Weighted Anderson clusters for a spin-(½, ½, 1, ½) Heisenberg strip with four sites and one triangle per cell

Each cell n ∈ ℤ has spins aₙ, bₙ, cₙ and dₙ of lengths ½, ½, 1 and ½ (ħ = 1), and

H = Σₙ [aₙ·bₙ + aₙ·cₙ + bₙ·cₙ + cₙ·dₙ + dₙ·dₙ₊₁].

Bound the ground-state energy per cell, e, by sharing each coupling among its copies in a finite cluster, equally and then optimally.

Gaps come from the printed, rounded bounds.

If the translates of K add up to H, then e is at least K's lowest level. All bounds are verified and rounded outwards. On the consecutive sites d₁, a₂, b₂, c₂, d₂ (written d₁…d₂), equal shares give

K = a₂·b₂ + a₂·c₂ + b₂·c₂ + c₂·d₂ + d₁·d₂.

For total spin 0, with d₁ + a₂ and d₁ + a₂ + b₂ of lengths (0, ½), (1, ½) or (1, 3/2), the matrix is [[−2, −√3/6, √6/3], [−√3/6, −5/3, √2/3], [√6/3, √2/3, −4/3]]. The sectors of K begin at −(7 + √17)/4 ≈ −2.781 for total spin 0 (3 multiplets), −2.217 for 1 (6), −0.618 for 2 (4) and 2 for 3 (1). So e ≥ −2.781.

On c₁…d₂, equal shares give

K = a₂·b₂ + a₂·c₂ + b₂·c₂ + (1/2) (c₁·d₁ + c₂·d₂) + d₁·d₂.

The sectors of K begin at −2.246 for total spin 0 (6 multiplets), −2.726 for 1 (13), −1.699 for 2 (11), −0.206 for 3 (5) and 2 for 4 (1). So e ≥ −2.726.

The lowest multiplet has ⟨c₁·d₁⟩ = −0.61 and ⟨c₂·d₂⟩ = −0.35. To first order, moving part of a positive coupling to a copy with a higher mean raises the level. Optimizing and rounding gives

K = a₂·b₂ + a₂·c₂ + b₂·c₂ + 0.25 c₁·d₁ + 0.75 c₂·d₂ + d₁·d₂.

The sectors of K begin at −2.223 for total spin 0, −2.703 for 1, −1.903 for 2, −0.384 for 3 and 2 for 4. So e ≥ −2.703. This cluster's −2.701 in the table below uses the shares before rounding.

Matrix-product states of bond dimension χ give e ≤ −2.246 (χ = 2), −2.411 (χ = 4), −2.481 (χ = 8), −2.488 (χ = 16) and −2.489 (χ = 32 to 48). For 11 of the 22 clusters tried, picked by their results, the table has the lower bound with equal shares, that level's total spin, and the bound with optimized shares. A gap is the distance to −2.489 as a fraction of |e| ≈ 2.489.

cluster | spins | states | equal shares | total spin | gap | optimized | gap | time
d₁…d₂ | 5 | 48 | −2.781 | 0 | 12% | −2.781 | 12% | 0.01 s
c₁…d₂ | 6 | 144 | −2.726 | 1 | 9.5% | −2.701 | 8.5% | 0.02 s
c₁…a₃ | 7 | 288 | −2.726 | degenerate | 9.5% | −2.701 | 8.5% | 0.03 s
a₁…d₂ | 8 | 576 | −2.701 | 0 | 8.5% | −2.701 | 8.5% | 0.01 s
d₁…d₃ | 9 | 1152 | −2.580 | ½ | 3.7% | −2.559 | 2.8% | 0.08 s
a₁…b₃ | 10 | 2304 | −3.034 | 0 | 22% | −2.701 | 8.5% | 0.06 s
d₁…a₄ | 10 | 2304 | −2.580 | degenerate | 3.7% | −2.559 | 2.8% | 0.1 s
b₁…c₃ | 10 | 3456 | −2.791 | ½ | 12% | −2.701 | 8.5% | 0.2 s
c₁…d₃ | 10 | 3456 | −2.655 | ½ | 6.7% | −2.559 | 2.8% | 0.2 s
c₁…a₄ | 11 | 6912 | −2.655 | degenerate | 6.7% | −2.559 | 2.8% | 0.3 s
a₁…d₃ | 12 | 13824 | −2.552 | ½ | 2.5% | −2.542 | 2.1% | 0.5 s

So −2.542 ≤ e ≤ −2.489. The lower bound comes from the row a₁…d₃, whose shares are listed below. The cluster b₁…c₃, which cuts a₁·b₁, a₁·c₁, d₀·d₁ on the left and c₃·d₃, d₂·d₃ on the right, leaves an optimized gap of 0.212, which is 3.0 times the 0.070 of d₁…a₄, which cuts c₁·d₁, d₀·d₁ on the left and a₄·b₄, a₄·c₄, d₃·d₄ on the right.

On a₁…d₃, the rounded shares below, listed from left to right, prove e ≥ −2.542. At the optimum, some state of the lowest level gives all copies of a term one mean. The means are uncertified.

term | copies' means at equal shares | new shares | common mean at the optimum | trial state
aₙ·bₙ | 0.25, 0.25, 0.25 | 0.33, 0.34, 0.33 | 0.250 | 0.250
aₙ·cₙ | −0.90, −0.94, −0.90 | 0.33, 0.34, 0.33 | −0.915 | −0.912
bₙ·cₙ | −0.90, −0.94, −0.90 | 0.33, 0.34, 0.33 | −0.915 | −0.912
cₙ·dₙ | −0.63, −0.46, −0.63 | 0.27, 0.46, 0.27 | −0.573 | −0.597
dₙ·dₙ₊₁ | −0.40, −0.40 | 0.5, 0.5 | −0.388 | −0.318

With coupling J on dₙ·dₙ₊₁, the cluster c₁…d₂ has these rounded best shares. The upper bounds use χ ≤ 16.

J | equal-share bound | shares of cₙ·dₙ | e ≥ | e ≤
0.25 | −2.424 | 0.1, 0.9 | −2.325 | −2.291
0.5 | −2.493 | 0.25, 0.75 | −2.430 | −2.346
1.5 | −3.032 | 0.4, 0.6 | −3.022 | −2.658
2 | −3.370 | 0.4, 0.6 | −3.364 | −2.844